Weighted cluster bounds for the Hubbard model on the dimerized chain at n = 3/4

Spin-½ electrons move on an infinite one-dimensional lattice with sites A and B in each cell. Each cell's bonds, with the far end's cell offset in brackets, are of two types:
  α (strong): A–B, with t = 1
  β (weak): B–A(1), with t = 0.8
Each site has two bonds.

  H = −Σ_bonds t T_ij + Σ_sites U d_i,

with T_ij = Σ_σ (c†_iσ c_jσ + h.c.), n_i = n_i↑ + n_i↓ and d_i = n_i↑ n_i↓. Here U = 4. There are n = 3/4 electrons per site, or 3/2 per cell, and e is the ground-state energy per site. How well do clusters of 2 to 8 sites, and stars, bound e from below?

Bounds are rounded outwards (lower ones down, upper ones up), and levels are rounded down unless marked “about”. Unless stated otherwise, gaps and percentages come from the printed numbers.

Single bonds. Sharing each site's terms equally among its bonds writes H − μ Σ n_i, with μ = −0.2, as a sum of two-site operators h.
  α, 1 per cell: h = −T_12 + 2(d_1 + d_2) + 0.1(n_1 + n_2). Its covalent and even ionic singlets form [[0.2, −2], [−2, 2.2]]. With N = 0 to 4 electrons the lowest levels are 0, −0.9, 1.2 − √5 ≥ −1.0361, 1.3 and 4.4.
  β, 1 per cell: h = −0.8 T_12 + 2(d_1 + d_2) + 0.1(n_1 + n_2). Its covalent and even ionic singlets form [[0.2, −1.6], [−1.6, 2.2]]. The levels are 0, −0.7, 1.2 − 0.2√89 ≥ −0.6868, 1.5 and 4.4.
A cell has ⟨Σ n_i⟩ = 1.5, so e ≥ [−1.0361 − 0.7 − 0.2 × 1.5]/2 ≥ −1.0181.

Stars. Give each site its own terms, with μ = 0.5, and half of each of its bonds. Its neighbours then enter through a single orbital 2, with hopping ½√(Σt²).
  Σt² = 1² + 0.8², so h = −√0.41 T_12 + 4 d_1 − 0.5 n_1, with lowest levels 0, −0.25 − 0.15√21 ≥ −0.9374, −1.3141, 1.25 − 0.05√1389 ≥ −0.6135 and 3 for N = 0 to 4.
So e ≥ [2 × (−1.3141) + 0.5 × 1.5]/2 = −0.9391.

Upper bounds come from trial states. Uncorrelated sites, filled at random so as to minimize just the on-site terms, have energy 0. A Hartree–Fock state in a quadrupled cell (local spins up to 0.34, hardly any net spin, densities that differ by up to 0.22 on equivalent sites) gives e ≤ −0.5696. Matrix-product states of bond dimension 16, 40 and 100 give e ≤ −0.7043, −0.7080 and −0.7086. A gap is the distance from a lower bound to −0.7086, relative to the energy 0.7086 gained over the uncorrelated sites.

Anderson's clusters. Averaging a ground state over the lattice's symmetries keeps its energy and gives equivalent terms equal means. All sites are equivalent. So if a cluster operator h has the same total coefficient, for each type of term, as one cell of H − μ Σ n_i, then 2e − 1.5μ = ⟨h⟩, which is at least the lowest level λ of h over all sectors of particle number and Sᶻ. Each bound has its own best μ, and a cluster's means refer to a mixture of the lowest states of h with the right density. The table gives the lower bound on e when each total is shared equally, and when the shares are optimized. Sites are named by position, so B1 is site B of cell 1.
row | sites | bonds | largest sector | equal weights | optimized | gap | seconds
(a) | A0 B0 A1 | 1α 1β | 9 | −0.8894 | −0.8627 | 22% | <0.1
(b) | A0 B0 A1 B1 | 2α 1β | 36 | −0.8310 | −0.7895 | 11% | <0.1
(c) | A0 B0 A1 B1 A2 | 2α 2β | 100 | −0.8038 | −0.7644 | 7.9% | 0.2
(d) | A0 B0 A1 B1 A2 B2 | 3α 2β | 400 | −0.7739 | −0.7433 | 4.9% | 0.3
(e) | A0 B0 A1 B1 A2 B2 A3 | 3α 3β | 1225 | −0.7674 | −0.7354 | 3.8% | 2
(f) | A0 B0 A1 B1 A2 B2 A3 B3 | 4α 3β | 4900 | −0.7687 | −0.7339 | 3.6% | 9
With equal weights (f) loses to some smaller cluster. Optimized, (c) with 5 sites beats every equal-weight row.

Number the sites as listed, from 1. Row (a) has bonds α 12, β 23. Its optimized weights, at μ = 0.73, round to
  h = −T_12 − 0.8 T_23 + 2.14 d_1 + 4.35 d_2 + 1.51 d_3 − 0.45 n_1 − 0.54 n_2 − 0.47 n_3.
With 0, 1, 2, … electrons the lowest levels are about 0.00, −1.78, −2.820, −2.821, −1.81, 0.71, 5.08. The proved minimum gives e ≥ [−2.8213 + 0.73 × 1.5]/2 ≥ −0.8632. A separate certificate, not shown, has less rounded coefficients, and its own minimum over all particle numbers gives −0.8627.

Row (c) has bonds α 12 34, β 23 45. Its optimized weights, at μ = 0.19, round to
  h = −0.34 T_12 − 0.66 T_34 − 0.59 T_23 − 0.21 T_45 + 0.63 d_1 + 2.12 d_2 + 2.92 d_3 + 1.98 d_4 + 0.35 d_5 + 0.03 n_1 − 0.14 n_2 − 0.21 n_3 − 0.09 n_4 + 0.03 n_5.
The levels are about 0.00, −1.08, −1.70, −1.814, −1.814, −1.57, −1.14, −0.25, 1.45, 3.94, 7.24. The proved minimum gives e ≥ [−1.8142 + 0.19 × 1.5]/2 = −0.7646. A separate certificate with less rounded coefficients gives −0.7644.

Row (d) has bonds α 12 34 56, β 23 45. Its optimized weights, at μ = 0.41, round to
  h = −0.42(T_12 + T_56)/2 − 0.58 T_34 − 0.8(T_23 + T_45)/2 + 0.82(d_1 + d_6)/2 + 2.68(d_2 + d_5)/2 + 4.5(d_3 + d_4)/2 − 0.09(n_1 + n_6)/2 − 0.27(n_2 + n_5)/2 − 0.46(n_3 + n_4)/2.
The levels are about 0.00, −1.00, −1.64, −1.94, −2.101, −2.102, −1.97, −1.52, −1.03, 0.16, 1.50, 3.65, 6.36. The proved minimum gives e ≥ [−2.1017 + 0.41 × 1.5]/2 ≥ −0.7434. A separate certificate with less rounded coefficients gives −0.7433.

Row (e) has bonds α 12 34 56, β 23 45 67. In its certificate, at μ = 0.4, h is the sum over rows of the coefficient times the average of the operators.
operators | equal share | mean at equal shares (uncertified) | optimized coefficient, rounded
T_ij on α bonds, total −1:
  T_12 | 1/3 | 1.25 | −0.16
  T_34 | 1/3 | 1.12 | −0.5
  T_56 | 1/3 | 1.12 | −0.34
T_ij on β bonds, total −0.8:
  T_23 | 1/3 | 0.93 | −0.3
  T_45 | 1/3 | 0.89 | −0.4
  T_67 | 1/3 | 1.14 | −0.1
d_i, total 8:
  d_1 | 1/7 | 0.04 | 0.31
  d_2 | 1/7 | 0.07 | 0.99
  d_3 | 1/7 | 0.06 | 1.83
  d_4 | 1/7 | 0.06 | 2.08
  d_5 | 1/7 | 0.05 | 1.67
  d_6 | 1/7 | 0.07 | 0.97
  d_7 | 1/7 | 0.02 | 0.15
n_i, total −0.8:
  n_1 | 1/7 | 0.77 | −0.03
  n_2 | 1/7 | 0.79 | −0.11
  n_3 | 1/7 | 0.73 | −0.17
  n_4 | 1/7 | 0.77 | −0.21
  n_5 | 1/7 | 0.71 | −0.17
  n_6 | 1/7 | 0.77 | −0.09
  n_7 | 1/7 | 0.71 | −0.02
The levels are about 0.00, −0.90, −1.51, −1.83, −2.024, −2.071, −2.070, −1.94, −1.76, −1.36, −0.51, 0.56, 2.01, 3.98, 6.40. The proved minimum gives e ≥ [−2.0710 + 0.4 × 1.5]/2 = −0.7355. A separate certificate with less rounded coefficients gives −0.7354. Equal weights let ⟨T_67⟩ exceed ⟨T_45⟩ by 0.25, and the optimum brings both to about 0.97.

Reweighting (e) gains 0.0320, or 54% of its gap at equal weights. By the unrounded bounds of separate runs, reweighting only d_i gives 24% of that gain, only T_ij gives 18% and only n_i gives 5%. Reweighting all but d_i gives 19%, all but T_ij gives 31% and all but n_i gives 80%.

The gap 0.0268 of (e) splits among the terms of H by the difference of their uncertified means:
term | coefficient per site | mean in the bound | in the best trial state | part of the gap
T_ij on α bonds | −0.5 | 1.1013 | 1.0816 | 0.0099
T_ij on β bonds | −0.4 | 0.9664 | 0.9153 | 0.0204
d_i | 4 | 0.0505 | 0.0496 | −0.0036
These approximate parts add up to 0.0267.

Result: −0.7339 ≤ e ≤ −0.7086, a gap of 3.6%. The lower bound comes from row (f), by a separate certificate that is not shown. The best mean-field energy found, −0.5696, is too high by 0.1390 to 0.1643.